8 repelling beads joined by 12 springs

Classical beads a to h move in three dimensions. Each of the springs ab, ac, ah, bc, bg, cd, cf, de, ef, eg, fg, gh has the energy r²/2, and each of the 28 pairs of beads adds 1/r², r being their distance. Springs can cross. Enclose the lowest energy E₀.

Bounds are rounded outwards (lower ones down, upper ones up), the best c down, and energies in other dimensions up. Unless stated otherwise, gaps come from the printed bounds.

For any w > 0, 1/r² ≥ m(w) − wr²/2 with m = √(2w), and equality at w = 2/r⁴. Giving each pair a weight w leaves Σ m(w) plus a quadratic form in the positions, with the matrix Ω = L − L(w), where L is the springs' graph Laplacian and L(w) that of the weights. So Ω ⪰ 0 proves E₀ ≥ Σ m(w).

Equal weights. The degrees are 3, 3, 4, 2, 3, 3, 4, 2, and det(λ − L) = λ(λ − 2)(λ − 4)(λ² − 8λ + 13)(λ³ − 10λ² + 29λ − 22). Its lowest nonzero root, 1.18639, must cover the eigenvalue 8w of L(w), so w = 0.1482 (rounded down) and E₀ ≥ 15.24.

Paths. There are 12, 14, 2 pairs at graph distances D = 1, 2, 3. Try w = c/D⁴. By Cauchy–Schwarz a pair's r² is at most D times the sum of r² along a shortest path, so it loads each spring there by c/D³, shared equally among such paths. The loads, divided by c, are
ac eg: 1 + 3/8 + 1/27 = 1.412
cd gh: 1 + 3/8 + (3/4)/27 = 1.4028
bg cf: 1 + 3/8 + (1/4)/27 = 1.3843
ah de: 1 + 2/8 + (3/4)/27 = 1.2778
bc fg: 1 + 2/8 = 1.25
ab ef: 1 + 1/8 + (1/4)/27 = 1.1343
Loads up to 1 keep Ω ⪰ 0, so c ≈ 0.7082. The unrounded c gives m ≈ 1.1901, 0.2975, 0.1322 and E₀ ≥ 18.71. Testing Ω directly allows c = 0.7787, for 19.62.

Free weights. E is convex in the Gram matrix of the beads, so its minimum in 7 dimensions is easy to find, and its unrounded distances give the best w, here rounded down.
pairs | D | r | w | m | r in 3D
ab ef | 1 | 1.213 | 0.922 | 1.35794 | 1.20
ac eg | 1 | 1.375 | 0.56 | 1.05830 | 1.38
ah de | 1 | 1.328 | 0.642 | 1.13314 | 1.33
bc fg | 1 | 1.271 | 0.765 | 1.23693 | 1.27
bg cf | 1 | 1.379 | 0.552 | 1.05071 | 1.37
cd gh | 1 | 1.378 | 0.554 | 1.05262 | 1.38
ad eh | 2 | 2.562 | 0.0464 | 0.30463 | 2.72
af be | 2 | 2.201 | 0.0852 | 0.41280 | 2.09
ag ce | 2 | 1.811 | 0.185 | 0.60828 | 1.82
bd fh | 2 | 2.285 | 0.0733 | 0.38288 | 2.12
bf | 2 | 1.860 | 0.167 | 0.57793 | 2.02
bh df | 2 | 1.755 | 0.211 | 0.64962 | 1.72
cg | 2 | 1.702 | 0.238 | 0.68993 | 1.71
ch dg | 2 | 2.205 | 0.0846 | 0.41134 | 2.22
ae | 3 | 2.654 | 0.0403 | 0.28390 | 2.75
dh | 3 | 3.063 | 0.0227 | 0.21307 | 3.28
Ω has the diagonal 0.519, 0.225, 1.061, 0.366, 0.519, 0.225, 1.061, 0.366, and exact elimination finds only the positive pivots 0.519, 0.213, 0.262, 0.004, 0.003, 0.002, 0.002. So E₀ ≥ 21.083. Weights of 14 digits (<0.01 s) give 21.091, and with the best of 150 descents in 3D,
21.091 ≤ E₀ ≤ 21.123.

Relative to the upper bound, the gap is 28% with equal weights, 11% with paths, 7.1% with the best c and 0.15% with free weights. The relaxed optimum spans 4 dimensions (numerically), with Σx² = 7.29, 3.23, 1.06, 0.869 along its principal axes. The trial has Σx² = 7.96, 3.33, 1.38. Of the gap, from unrounded values, 1.2% is the quadratic form Ω, and the tangents lose 98.8%, led by the rows of bd (29.6%), bf (26.5%) and ad (14.0%). The best energies found in 1D (32.101) and in 2D (22.148) obey the same bound.